Two biased qubits with YY coupling, and one mode with bond coupling

With Pauli matrices X, Y, Z and an untruncated oscillator a, in units of a's quantum,
H = 0.1(X₁ + X₂) + 0.5(Z₁ + Z₂) − 0.25Y₁Y₂ + a†a + Y₁Y₂(a + a†).
Bound the ground energy E from below, by sums of squares and by constraints on the ground state's moments.

Bounds are rounded outwards (lower ones down, upper ones up). Gaps and percentages come from the printed numbers, unless stated otherwise.

H is real and commutes with the relabelling (2 → 1, 1 → 2). A Ritz state with up to 12 quanta gives E ≤ −1.5558446, which is S ≈ 0.506 below the uncoupled level at −1.050. Dropping the square A†A with A = Y₁Y₂ + a leaves −1 + 0.1(X₁ + X₂) + 0.5(Z₁ + Z₂) − 0.25Y₁Y₂, so E ≥ −2.0500, a gap of 0.98 S.

Any other squares A†A may be dropped too, if what remains acts on the qubits alone. Letting A combine a, a† and qubit operators of the same symmetry gives −1.6236, closing 86% of that gap. Further terms in A, the best pair first, with the runners-up in brackets:
Y₁Y₂a and Y₁Y₂a†: −1.6001, 91% closed (in their place, the pair with X₁X₂a would reach about −1.6052 and that with Z₁Z₂a −1.6234).

Pruned and rounded, such a certificate is H = R + Σ Qᵢⱼvᵢ†vⱼ, with Q positive semidefinite and given by its lower triangle:
v = (1, i(X₁Y₂ + Y₁X₂), Y₁Y₂, i(Y₁Z₂ + Z₁Y₂), a, a†, Y₁Y₂a, Y₁Y₂a†),
Q = [0.099; −0.018, 0.072; −0.027, 0.25, 0.979; 0.004, −0.014, −0.05, 0.004; 0.006, 0.104, 0.531, −0.021, 0.438; −0.032, 0.104, 0.34, −0.021, 0.106, 0.162; 0.138, 0.066, 0.263, −0.013, 0.097, 0.097, 0.33; −0.009, −0.066, −0.237, 0.013, −0.097, −0.097, −0.106, 0.07].
Expanding reproduces H's terms with oscillators, here up to adjoints and relabelling:
Y₁Y₂a: 0.138 − 0.009 + 0.531 + 0.34 = 1
a†a: 0.438 + 0.162 + 0.33 + 0.07 = 1
a: 0.006 − 0.032 + 0.263 − 0.237 = 0
X₁a: 0.013 − 0.013 = 0
Z₁a: 0.066 − 0.066 = 0
iX₁Y₂a: −0.104 + 0.104 = 0
iY₁Z₂a: 0.021 − 0.021 = 0
a²: 0.106 − 0.106 = 0
Y₁Y₂a²: −0.097 + 0.097 = 0
Y₁Y₂a†a: 2·0.097 − 2·0.097 = 0
What remains is R = −1.462 − 0.008X₁X₂ − 0.028(X₁Z₂ + Z₁X₂) − 0.002Y₁Y₂ − 0.144Z₁Z₂, whose lowest eigenvalue gives E ≥ −1.612. This short version closes 89% of the first gap.

Allowing every A that is linear in the oscillator is the same as minimizing ⟨H⟩ over moments of degree 2 with all ⟨A†A⟩ ≥ 0, and gives −1.5635. An eigenstate also has ⟨[H, O]⟩ = 0, which that optimum violates. Of the most violated cases, these four gain most, with shares from unrounded bounds:
[H, Z₁a] = iX₁Y₂ − 0.2iY₁a − Z₁a − 0.5iX₁Y₂a + 2i(X₁Y₂a² + X₁Y₂a†a) has the mean −0.069. Imposed alone, it closes 12% of what is left.
[H, Y₁Y₂a] = −1 − i(X₁Y₂a + Y₁X₂a) − Y₁Y₂a + 0.2i(Y₁Z₂a + Z₁Y₂a) has the mean 0.033. Imposed alone, it closes 9.1% of what is left.
[H, X₁X₂a] = Z₁Z₂ − X₁X₂a + i(X₁Y₂a + Y₁X₂a) has the mean −0.032. Imposed alone, it closes 9.1% of what is left.
[H, X₁X₂a²] = 2Z₁Z₂a − 2X₁X₂a² + i(X₁Y₂a² + Y₁X₂a²) has the mean −0.077. Imposed alone, it closes 7.4% of what is left.
A ground state has ⟨O†[H, O]⟩ ≥ 0 as well, since O cannot lower its energy. One case limits the fourth moment:
O = a²: ⟨2Y₁Y₂a†²a + 2a†²a²⟩ ≤ 0.

In the table O runs over the products whose commutator fits the degree, and ⟨Oᵢ†[H, Oⱼ]⟩ is a positive matrix.
constraints | moments | lower bound | gap/S | time
degree 2: squares | 33 | −1.5635 | 0.015 | 20 ms
and [H, O] | 33 | −1.5579 | 0.0041 | 20 ms
and O†[H, O] | 33 | −1.5579 | 0.0041 | 60 ms
degree 4: squares alone | 80 | −1.5635 | 0.015 | 60 ms
and O†[H, O] for O = a² | 80 | −1.55658 | 0.0015 | 50 ms
and [H, O] | 80 | −1.55618 | 6.6e-4 | 60 ms
and O†[H, O] | 80 | −1.5558467* | 4.2e-6 | 0.3 s
*Proved, but the solver was too inaccurate to tell whether these constraints give more.
Squares of degree 4 alone gain nothing, as their quartic terms cannot cancel. The solver's residuals are bounded with the ground state's ‖aᵏψ‖ ≤ 1, which follows from taking those powers for O. Maximizing ⟨H⟩ under the last row's constraints gives E ≤ −1.5558422 with no trial state.

With ⟨H⟩ held below the Ritz bound, the sixth row encloses these moments of the equal mixture of ground states:
moment | first row's optimum (uncertified) | proved
⟨X₁⟩ | −0.113 | [−0.1135, −0.1131]
⟨Z₁⟩ | −0.567 | [−0.568, −0.565]
⟨Y₁Y₂⟩ | 0.638 | [0.686, 0.692]
⟨Y₁Y₂a⟩ | −0.706 | [−0.694, −0.691]
⟨a²⟩ | 0.706 | [0.691, 0.694]
⟨a†a⟩ | 0.598 | [0.589, 0.593]